Spectral gap of a quantum graph with 14 vertices and 17 wires

The wires are AB, CD, CE, CF, FJ, HM of length 1; AD, AK, BC, BL, DG, FG, FH, GJ, HI, IJ, IN of length 2. The Hamiltonian is −d²/dx², with ψ continuous and outgoing slopes that add up to zero at each vertex, so λ₁ = 0. Bound the gap λ₂. How far does it fall when a wire is cut at its midpoint?

Bounds are rounded outwards (lower ones down, upper ones up). Percentages and ratios come from the printed bounds.

Cutting AK, BL, CE, HM or IN disconnects the graph, so rearrangement compares it only with an interval of the same length 28 (Nicaise): λ₂ ≥ π²/784 ≥ 0.0125.

From above, take ψ linear on each wire, with A = −9, B = −8, C = −3, D = −4, E = −3, F = 2, G = 1, H = 8, I = 9, J = 4, K = −11, L = −10, M = 8, N = 11.

wire | ℓ | ∫ψ′² | ∫ψ | ∫ψ²
AB | 1 | 1 | −17/2 | 217/3
AD | 2 | 25/2 | −13 | 266/3
AK | 2 | 2 | −20 | 602/3
BC | 2 | 25/2 | −11 | 194/3
BL | 2 | 2 | −18 | 488/3
CD | 1 | 1 | −7/2 | 37/3
CE | 1 | 0 | −3 | 9
CF | 1 | 25 | −1/2 | 7/3
DG | 2 | 25/2 | −3 | 26/3
FG | 2 | 1/2 | 3 | 14/3
FH | 2 | 18 | 10 | 56
FJ | 1 | 4 | 3 | 28/3
GJ | 2 | 9/2 | 5 | 14
HI | 2 | 1/2 | 17 | 434/3
HM | 1 | 0 | 8 | 64
IJ | 2 | 25/2 | 13 | 266/3
IN | 2 | 2 | 20 | 602/3
all | 28 | 221/2 | −3/2 | 3610/3

With its mean removed, λ₂ ≤ (221/2)/(3610/3 − (−3/2)²/28) = 37128/404293 ≤ 0.09184.

On all such functions, ∫ψ′² − 0.09∫ψ² has the diagonal (1.85, 1.85, 3.35, 1.85, 0.97, 2.82, 1.32, 1.85, 1.32, 1.85, 0.44, 0.44, 0.97, 0.44) and the off-diagonals −1.015 for ℓ = 1 and −0.53 for ℓ = 2. Of its pivots 1.85, 1.29, 3.13, 1.22, 0.531, 2.02, 0.708, 1.64, 1.15, −0.542, 0.467, 0.432, 0.267, 0.0066, one is negative, so these functions' gap exceeds 0.09. The rest of a general ψ vanishes at the vertices, adds its energy without a cross term, and costs at least π²/4. By Cauchy–Schwarz, 1/λ₂ ≤ 1/0.09 + 4/π², so λ₂ ≥ 0.08683. Dividing the wires into equal elements, the same two arguments give:

length | nodes | lower | upper | width/upper | time
1 | 25 | 0.08817 | 0.08897 | 0.90% | 1 ms
1/2 | 53 | 0.08827 | 0.08848 | 0.24% | 3 ms
1/4 | 109 | 0.088304 | 0.088354 | 0.057% | 8 ms
1/8 | 221 | 0.088311 | 0.088324 | 0.015% | 30 ms

On a wire of length ℓ, a solution of energy k² is fixed by its end values, which allows an exact count. The number of levels below k² is Σ⌊kℓ/π⌋ plus the number of negative Gaussian pivots of the vertex matrix with diagonal Σ cot kℓ and off-diagonals −1/sin kℓ.

Here every kℓ is below π, so only the pivots count.

k | pivots, A to N | count
0.29717 | 6.22, 4.35, 10.5, 4.11, 1.79, 6.79, 2.37, 5.53, 3.86, −1.86, 1.55, 1.44, 0.892, 0.00012 | 1
0.29718 | 6.22, 4.35, 10.5, 4.11, 1.79, 6.79, 2.37, 5.53, 3.86, −1.86, 1.55, 1.44, 0.892, −9.0×10⁻⁵ | 2

The count alone gives 0.0883100 ≤ λ₂ ≤ 0.0883160, and its lower bound is 7.1 times the first one. The elements' best lower bound is sharper, so in all 0.088311 ≤ λ₂ ≤ 0.0883160.

A cut only removes a constraint, so it cannot raise λ₂. The same count is repeated for each wire that lies on a loop.

cut | trial ψ at its vertices | new λ₂ ≥ | new λ₂ ≤ | change of midpoint
FH | 2, 8 | 0.052415 | 0.052416 | −41%
AD | −9, −4 | 0.059497 | 0.059498 | −33%
BC | −8, −3 | 0.054711 | 0.054712 | −38%
CF | −3, 2 | 0.040044 | 0.040045 | −55%
DG | −4, 1 | 0.066942 | 0.066944 | −24%
IJ | 9, 4 | 0.054259 | 0.054260 | −39%
GJ | 1, 4 | 0.079535 | 0.079536 | −9.9%
FJ | 2, 4 | 0.078135 | 0.078136 | −12%
AB | −9, −8 | 0.087290 | 0.087292 | −1.2%
CD | −3, −4 | 0.084984 | 0.084985 | −3.8%
FG | 2, 1 | 0.087216 | 0.087217 | −1.2%
HI | 8, 9 | 0.080918 | 0.080919 | −8.4%

Among these, the largest fall is 55%, for CF.